Casimir bounds for Cu₆Ni₅ as an 11-site fragment of the square lattice

Sites 1, 3, 4, 8, 9, 11 are Cu²⁺ (s = 1/2); sites 2, 5, 6, 7, 10 are Ni²⁺ (s = 1). H = Σ J Sᵢ·Sⱼ over 14 bonds (model values, cm⁻¹):
J = 20 on 1–2, 1–5, 2–3, 3–7, 4–5, 5–9, 7–8, 7–11, 9–10, 10–11
J = −8 on 2–6, 5–6, 6–7, 6–10
Bound E₀, the lowest of its 15,552 energies, by splitting H into solvable pieces.

Bounds are rounded outwards (lower ones down, upper ones up). Gaps, the slack and its shares come from the printed numbers.

If H is a sum of pieces, E₀ is at least the sum of their lowest eigenvalues. S(A) sums the spins on the sites A, so S(A)² = Σ s(s+1) + 2Σ Sᵢ·Sⱼ. Two such spins of sizes a and b, coupled to c (written a ⊗ b → c), have S(A)·S(B) = [c(c+1) − a(a+1) − b(b+1)]/2. Images are under the 4 symmetries generated by (1 3)(4 8)(5 7)(9 11) and (1 9)(2 10)(3 11).

Minimizing each bond, E₀ ≥ −10×20×(1/2)×(1 + 1) − 4×8×1×1 = −232. That would need S₁·S(2,5) = −2×1 = −2, below its minimum −1.5.

A star is a site with some of its neighbours. A linear program shares the couplings among stars:
  20 S₁·S(2,5) ≥ −20×(1/2)×(2 + 1) = −30; likewise S₃·S(2,7), S₉·S(5,10) and S₁₁·S(7,10)
  −8 S₂·S₆ ≥ −8×1×1 = −8; likewise S₆·S₁₀
  20 S₄·S₅ ≥ −20×(1/2)×(1 + 1) = −20; likewise S₇·S₈
  −8 S₅·S₆ ≥ −8×1×1 = −8; likewise S₆·S₇
So E₀ ≥ −4×30 − 2×8 − 2×20 − 2×8 = −192. Bicliques such as S(1,6)·S(2,5) gain nothing.

Any state's mean energy bounds E₀ from above. A collinear state with 2, 5, 6, 7, 10 down satisfies every bond and gives −10×10 − 4×8 = −132. In a coupled state Sᵢ acts as gᵢS(A) (projection theorem), with g = 1 at first. Joining A to B adds the energy K times the product S(A)·S(B), where K = Σ J gᵢgⱼ over the bonds between them:
  Align S(1,4) to 1: g = 1/2.
  Align S(2,7) to 2: g = 1/2.
  Align S(9,11) to 1: g = 1/2.
  S(2,7) with S₃, 2 ⊗ 1/2 → 3/2: product (3.75 − 6 − 0.75)/2 = −1.5, K = 2×20×(1/2) = 20, energy −30; g scales by (6 − 1.5)/3.75 = 6/5 and −1/5.
  S(2,3,7) with S₆, 3/2 ⊗ 1 → 5/2: product (8.75 − 3.75 − 2)/2 = 1.5, K = −2×8×(3/5) = −9.6, energy −14.4; g scales by (3.75 + 1.5)/8.75 = 3/5 and 2/5.
  S(2,3,6,7) with S₈, 5/2 ⊗ 1/2 → 2: product (6 − 8.75 − 0.75)/2 = −1.75, K = 20×(9/25) = 7.2, energy −12.6; g scales by (8.75 − 1.75)/6 = 7/6 and −1/6.
  S(2,3,6,7,8) with S₅, 2 ⊗ 1 → 3: product (12 − 6 − 2)/2 = 2, K = −8×(7/15) = −56/15, energy −112/15; g scales by (6 + 2)/12 = 2/3 and 1/3.
  S(1,4) with S(2,3,5,6,7,8), 1 ⊗ 3 → 2: product (6 − 2 − 12)/2 = −4, K = 20×(7/25)×(1/2) + 2×20×(1/3)×(1/2) = 142/15, energy −568/15; g scales by (2 − 4)/6 = −1/3 and 4/3.
  S(1…8) with S₁₀, 2 ⊗ 1 → 3: product (12 − 6 − 2)/2 = 2, K = −8×(56/135) = −448/135, energy −896/135; g scales by (6 + 2)/12 = 2/3 and 1/3.
  S(1…8,10) with S(9,11), 3 ⊗ 1 → 2: product (6 − 12 − 2)/2 = −4, K = 20×(8/27)×(1/2) + 20×(56/225)×(1/2) + 2×20×(1/3)×(1/2) = 1636/135, energy −6544/135.
So E₀ ≤ −30 − 14.4 − 12.6 − 112/15 − 568/15 − 896/135 − 6544/135 = −1417/9, with S = 2.

method | certified E₀ | relative gap to −175.07
14 bonds | ≥ −232.00 | 33%
+ 45 stars | ≥ −192.00 | 9.7%
+ 4 bicliques | ≥ −192.00 | 9.7%
+ mixtures of S(A)², S(B)², S(A)·S(B) on pairs, ≤ 6 connected sites, stars or bicliques (0.1 s) | ≥ −192.00 | 9.7%
SDP, ⟨O†O⟩ ≥ 0 for O linear in the spins (20 moments, <0.1 s) | ≥ −308.95 | 76%
SDP, O quadratic (369 moments, 0.2 s) | ≥ −176.76 | 0.97%
collinear | ≤ −132.00 | 25%
coupled | ≤ −157.44 | 10%
diagonalization (blocks ≤ 730, 0.3 s) | −175.08 to −175.07 | 0

Uncertified ⟨Sᵢ·Sⱼ⟩, averaged over images, in the ground state (coupled state in brackets): −0.752 (−0.661) on 1–2, −0.646 (−0.627) on 1–5, 0.900 (0.865) on 2–6, −0.888 (−0.648) on 4–5, 0.837 (0.917) on 5–6. The last split's slack, −175.07 + 192 = 16.93, divides among its pieces by how far their means in that state (from unrounded correlations) exceed their minima:
piece | mean | minimum | share with images
20 S₁·S(2,5) | −27.95 | −30 | 48%
20 S₄·S₅ | −17.75 | −20 | 27%
−8 S₅·S₆ | −6.7 | −8 | 15%
−8 S₂·S₆ | −7.20 | −8 | 9%
Rounding makes the shares total 99%.

Diagonalization finds S = 2 for the ground state. It puts other total spins, led by 3, above −156.53, so at least 18.54 cm⁻¹ higher.